25 + 10 unequal charges on the sphere S⁴ with the Gaussian core exp(−3r²)

35 classical particles lie on the unit sphere in ℝ⁵: 25 of kind A with charge q = 1 and 10 of kind B with charge q = 2. A pair at chord distance r has the energy qq′ times exp(−3r²). Enclose the lowest total energy E₀.

Bounds are rounded outwards (lower ones down, upper ones up). Unless stated otherwise, gaps come from the printed bounds.

With t = x·y = 1 − r²/2, two unit charges have f(t) = exp(6t − 6). The zonal polynomials of S⁴ are P₁ = t, P₂ = (5t² − 1)/4, P₃ = (7t³ − 3t)/4, P₄ = (21t⁴ − 14t² + 1)/8, … By the addition theorem, Σ_ij z_i z_j P_k(t_ij) ≥ 0 for any weights z.

First take z = q. Then any h = Σ c_k P_k ≤ f with c₁, c₂, … ≥ 0 gives E₀ ≥ [2025c₀ − 65h(1)]/2, as Σq = 45 and Σq² = 65. That is the Delsarte–Yudin problem for M = 405/13 ≈ 31.154 equal particles. If their low multipoles vanished, a particle's partners would have Σ t^j = M⟨t^j⟩ − 1, with the uniform average ⟨t^j⟩, that is −1, 5.2308, −1, 1.6703, −1, 0.4835, … The best h of degree m touches f at the nodes t of their Gauss or Radau rule, with weights w, and proves 32.5 Σ w f. The table uses the unrounded t and w.
m | t (w) | f(t) | lower bound
1 | −0.033 (30.15) | 0.002032 | 1.9
2 | −1 (4.69), 0.145 (25.46) | 6.144×10⁻⁶, 0.005921 | 4.89
3 | −0.497 (13.4), 0.338 (16.75) | 0.0001255, 0.01886 | 10.32
4 | −1 (1.08), −0.370 (14.74), 0.386 (14.34) | 6.144×10⁻⁶, 0.0002688, 0.02510 | 11.82
5 | −0.934 (1.47), −0.352 (14.57), 0.390 (14.12) | 9.109×10⁻⁶, 0.0003003, 0.02568 | 11.92

A single h touches f at the same t for all pairs, whatever their charges. Instead give pairs of the kinds a and b their own h_ab = c_ab + Σ G_k[a, b] P_k ≤ f. If the matrices G_k are positive semidefinite, each multipole term T_k = ½ Σ_ij q_i q_j G_k[a_i, a_j] P_k(t_ij) is nonnegative, and E is a constant plus Σ_pairs qq′(f − h_ab) + Σ T_k. A certificate of degree 4, checked in interval arithmetic, is
h_AA = 0.023689 + 0.08487 P₁ + 0.1215 P₂ + 0.10923 P₃ + 0.04891 P₄
h_AB = 0.021488 + 0.07188 P₁ + 0.09978 P₂ + 0.08111 P₃ + 0.03172 P₄
h_BB = 0.018996 + 0.06088 P₁ + 0.08195 P₂ + 0.06064 P₃ + 0.02058 P₄
The G_k pass an exact positivity test, with determinants 1.5×10⁻⁷, 8.8×10⁻⁷, 4.5×10⁻⁵, 4.1×10⁻⁷. The constant is qq′c_ab for each pair, less ½q² Σ_k G_k[a, a] for each particle:
E₀ ≥ 300 × 0.023689 + 500 × 0.021488 + 180 × 0.018996 − 12.5 × 0.36451 − 20 × 0.22405 = 12.232605.

Semidefinite programs give the best certificates. The middle columns are the dual optimum's nearest shell with at least 0.05 partners, as t (partners), and are uncertified.
degree | A around A | A around B | B around B | lower bound | seconds
1 | −0.015 (24) | −0.036 (25) | −0.056 (9) | 1.9 | 0.09
2 | 0.173 (20.62) | 0.141 (20.41) | 0.109 (8.1) | 4.94 | 0.1
4 | 0.461 (10.42) | 0.372 (11.74) | 0.299 (5.23) | 12.237 | 0.2
5 | 0.485 (9.48) | 0.382 (10.79) | 0.304 (5.68) | 12.621 | 0.3
6 | 0.484 (9.19) | 0.383 (11.43) | 0.305 (5.17) | 12.622 | 0.3
10 | 0.484 (9.21) | 0.383 (11.38) | 0.305 (5.21) | 12.622 | 0.5
18 | 0.484 (9.21) | 0.383 (11.38) | 0.305 (5.21) | 12.622 | 0.7

The best of 800 numerical descents has its nearest pairs in these ranges (up to four in a row).
pairs | t (partners) | energy of all such pairs
A around A | 0.61 to 0.41 (8.16), 0.2 (0.64), 0.09 to 0.07 (1.92), 0.01 to −0.06 (1.44) | 5.442
A around B | 0.42 to 0.32 (11.2), 0.08 (0.2), −0.15 to −0.19 (3.2), −0.32 to −0.49 (8) | 5.824
B around B | 0.35 (3.2), 0.27 to 0.23 (1.6), −0.4 to −0.42 (3.2), −0.5 (0.8) | 1.676
So 12.622 ≤ E₀ ≤ 12.942. Relative to the upper bound, the gap is 7.9% with a single h of degree 5, and with matrices 85% at degree 1, 62% at 2, 5.4% at 4, 2.5% at 5, 2.5% at 6, 2.5% at 10 and 2.5% at 18.

From unrounded values, the last gap comes from f − h on AA pairs (40%), f − h on AB pairs (23%), T₅ (16%), T₄ (8%) and other terms, each no larger (13% in all). In the degree-18 certificate, the top eigenvectors of G₁, G₂, …, times the charges, weight a B 1.65, 1.57, 1.42, 1.16, 0.68 times as much as an A, against the charge ratio 2.